Moment hierarchy for the spin-1/2 Heisenberg model on a partly diamond-decorated hyperhoneycomb lattice, J = (1, 0.4, 0.5)

Spins 1/2 sit on the infinite hyperhoneycomb lattice with each bond of one kind replaced by a bonded pair of sites, each joined to both its ends. Its 3D cell has eight sites (A1 to A4, B1 to B4), and A2(0,1,0) is A2 shifted by (0,1,0) cells. Each cell's 14 bonds form three symmetry classes:
class 1, J₁ = 1: A1–B3, A1–B4, A2–B1, A2–B2, A3–B1, A3–B2, A4–B3, A4–B4 (making squares)
class 2, J₂ = 0.4: B1–B2, B3–B4 (making dimers)
class 3, J₃ = 0.5: A1–A2, A1–A2(0,1,0), A3–A4(0,0,−1), A3–A4(1,0,−1) (original bonds, making chains)
H = Σ J Sᵢ·Sⱼ counts each bond once, with ħ = 1. Bound the ground-state energy per site, e.

Bounds and proved ranges are rounded outwards (lower ends down, upper ends up), and a tiny safety margin can shift even round values. Gaps and percentages come from the printed numbers.

Let c₁, c₂, c₃ be the means of ⟨S·S⟩ over each class. Then e = c₁ + 0.1 c₂ + 0.25 c₃. Squares give a first bound. Their four-spin terms cancel by S×S = iS, and an unbonded pair is given its extreme S·S.
Let S be A1's spin, and L₁ the sum over B3, B4 and L₃ the sum over A2, A2(0,1,0). For U = −2.1 S − 0.5 L₁ − 0.1 L₃ + iS×(L₁ + 0.2 L₃) and V = 1.1 + S·(L₁ + 0.2 L₃),
  0 ≤ U†·U + V² = 4.5175 + 6.5 S·L₁ + 1.62 S·L₃ + L₁² + 0.4 L₁·L₃ + 0.04 L₃².
On average S·L₁ = 2c₁, S·L₃ = 2c₃, L₁² = 1.5 + 2c₂, L₁·L₃ ≤ 1 and L₃² ≤ 2, so 13c₁ + 2c₂ + 3.24 c₃ ≥ −6.4975.
Multiplying by 1/13 gives e ≥ −0.49981 + R, with the remainder R = −0.05385 c₂ + 0.00077 c₃ (rounded away from zero). Since c₂ ≤ 1/4 and c₃ ≥ −3/4, R ≥ −0.01404. So e ≥ −0.5139.

Any state bounds e from above. These repeat a unit along the given cell vectors, perhaps with commuting or disjoint gates on top, so that interval arithmetic can evaluate them on the infinite lattice.
optimized unit | repeated by | e ≤
eight unentangled spins | (1,0,0) (0,1,0) (0,0,1) | −0.2875 + 10⁻⁶
eight spins with 14 commuting gates exp(−iθSᶻSᶻ), one a bond, in local axes | (1,0,0) (0,1,0) (0,0,1) | −0.4222
one 16-site cluster | (1,1,−2) (1,0,0) (0,1,0) | −0.4788
one 16-site cluster joined by four 4-site gates | (1,1,−2) (1,0,0) (0,1,0) | −0.4823

The matrix ⟨P†Q⟩ over any list of operators is positive semidefinite in every state. A ground state averaged over symmetries keeps its energy, so entries can be equated under translations and 32 point operations, and many vanish or coincide by spin symmetries and time reversal. Optimizing over the remaining entries, or moments, is a semidefinite program, whose dual certificate is verified in interval arithmetic. Lists are centred on A1 and B1, with 1 included, and reach is the sum of an operator's sites' distances from the centre, in bonds. For example, with A1, B3, A2 as sites 0 to 2, the matrix's real part, summed over components, includes
P \ Q | S₀ | S₁ | S₂ | iS₀×S₁ | iS₀×S₂
S₀ | 3/4 | c₁ | c₃ | −c₁ | −c₃
S₁ | c₁ | 3/4 | ⟨S₁·S₂⟩ | c₁ | 0
S₂ | c₃ | ⟨S₁·S₂⟩ | 3/4 | 0 | c₃
iS₀×S₁ | −c₁ | c₁ | 0 | 3/8 − (1/2)c₁ | (1/2)⟨S₁·S₂⟩
iS₀×S₂ | −c₃ | 0 | c₃ | (1/2)⟨S₁·S₂⟩ | 3/8 − (1/2)c₃

rung | operators added (how many at each centre) | moments | e ≥ | relative gap to −0.4823 | uncertified c₁, c₂, c₃ | seconds
1 | Sᵢ to reach 1 (5+4) | 6 | −0.8626 | 79% | −0.75, 0.75, −0.75 | <0.1
2 | Sᵢ to reach 6 (124+108) | 263 | −0.8626 | 79% | −0.75, 0.75, −0.75 | 0.4
3 | Sᵢ·Sⱼ on bonds to reach 6 (29+25) | 325 | −0.5533 | 15% | −0.49, 0.25, −0.37 | 0.5
4 | Sᵢ×Sⱼ on bonds to reach 8 (53+49) | 595 | −0.4895 | 1.5% | −0.48, 0.25, −0.13 | 1
5 | rank-2 SᵢSⱼ on bonds to reach 6 (29+25) | 595 | −0.4895 | 1.5% | −0.48, 0.25, −0.13 | 1
6 | products of spins two steps apart to reach 3 (36+27) | 825 | −0.4879 | 1.2% | −0.48, 0.25, −0.11 | 2
7 | three-spin products to reach 3 (56+32) | 1396 | −0.4864 | 0.85% | −0.49, 0.25, −0.10 | 4
8 | Sᵢ·Sⱼ on bonds to reach 10 (97+81); Sᵢ×Sⱼ on bonds to reach 12 (169+145); rank-2 SᵢSⱼ on bonds to reach 10 (97+81); products of spins two steps apart to reach 4 (84+69); three-spin products to reach 7 (148+104) | 4488 | −0.4858 | 0.73% | −0.49, 0.25, −0.09 | 57
Rank 2 is the symmetric traceless part of the tensor product, and pairs two steps apart get all three products. Three-spin products live on connected triples, as Sᵢ(Sⱼ·Sₖ) and Sᵢ·(Sⱼ×Sₖ). The levels of a three-arm star require 2c₁ + c₃ ≥ −1.25, but rungs 1, 2 and 3 have −2.25, −2.25 and −1.35. Rung 4 has −1.09.

Starting from rung 7's −0.4864, each group of operators is either dropped or extended by one shell, and the extensions' gains were used to choose rung 8:
operators | e ≥ if dropped | next reach (how many) | moments | e ≥ if extended
Sᵢ | −0.4886 | 7 (202+172) | 1841 | −0.4864
Sᵢ·Sⱼ on bonds | −0.4864 | 7 (49+45) | 1494 | −0.4864
Sᵢ×Sⱼ on bonds | −0.4899 | 9 (89+77) | 1716 | −0.4862
rank-2 SᵢSⱼ on bonds | −0.4864 | 7 (49+45) | 1494 | −0.4864
products of spins two steps apart | −0.4866 | 4 (84+69) | 1672 | −0.4863
three-spin products | −0.4879 | 4 (60+48) | 1448 | −0.4863
Dropping Sᵢ×Sⱼ on bonds costs most, 0.0035 or 85% of that rung's gap. Adding Sᵢ·Sⱼ on bonds gained 0.3093 at first, but none of that is lost by dropping them now.

Rung 8 raises the −0.5139 worked out above to −0.4858, with a separate certificate that isn't printed. So −0.4858 ≤ e ≤ −0.4823, which is 0.1948 to 0.1983 below the unentangled state's −0.2875. Diagonalizing 16 sites with periods (1,1,0) (1,0,−1) (1,−1,0) gives an uncertified −0.4883, which the lower bound rules out for the infinite lattice. Minimizing and maximizing a mean under rung 7 and e ≤ −0.4823 bounds it too.
symmetry-averaged mean | rung 8, uncertified | best trial state | proved range
c₁ | −0.487 | −0.492 | −0.498 to −0.464
c₂ | 0.250 | 0.250 | ≥ 0.233
c₃ | −0.094 | −0.060 | −0.172 to −0.038
S·S on A1–A4 (2 steps) | 0.243 | not run | ≥ 0.222
S·S on A1–B1 (2 steps) | 0.066 | not run | 0.024 to 0.125
S·S on A1–A3 (3 steps) | −0.046 | not run | −0.112 to 0.000
S·S on A1–B3(0,1,0) (3 steps) | −0.021 | not run | not run
S·S on A1–A4(1,0,0) (4 steps) | 0.017 | not run | not run

At other values of J₃, rung 7 and a state with commuting gates, its repeating unit and angles chosen afresh for each row, give these bounds, beside the rung's uncertified means:
J₃ | e ≥ | e ≤ | relative gap | c₁ | c₂ | c₃ | S·S on A1–A4
−0.1 | −0.4754 | −0.3861 | 23% | −0.50 | 0.25 | 0.01 | 0.25
0.1 | −0.4754 | −0.3864 | 23% | −0.50 | 0.25 | −0.02 | 0.25
0.3 | −0.4788 | −0.4027 | 19% | −0.50 | 0.25 | −0.05 | 0.25
0.7 | −0.4996 | −0.4447 | 12% | −0.47 | 0.25 | −0.16 | 0.24
0.9 | −0.5186 | −0.4698 | 10% | −0.45 | 0.25 | −0.22 | 0.23
1.3 | −0.5703 | −0.5268 | 8.3% | −0.41 | 0.25 | −0.29 | 0.21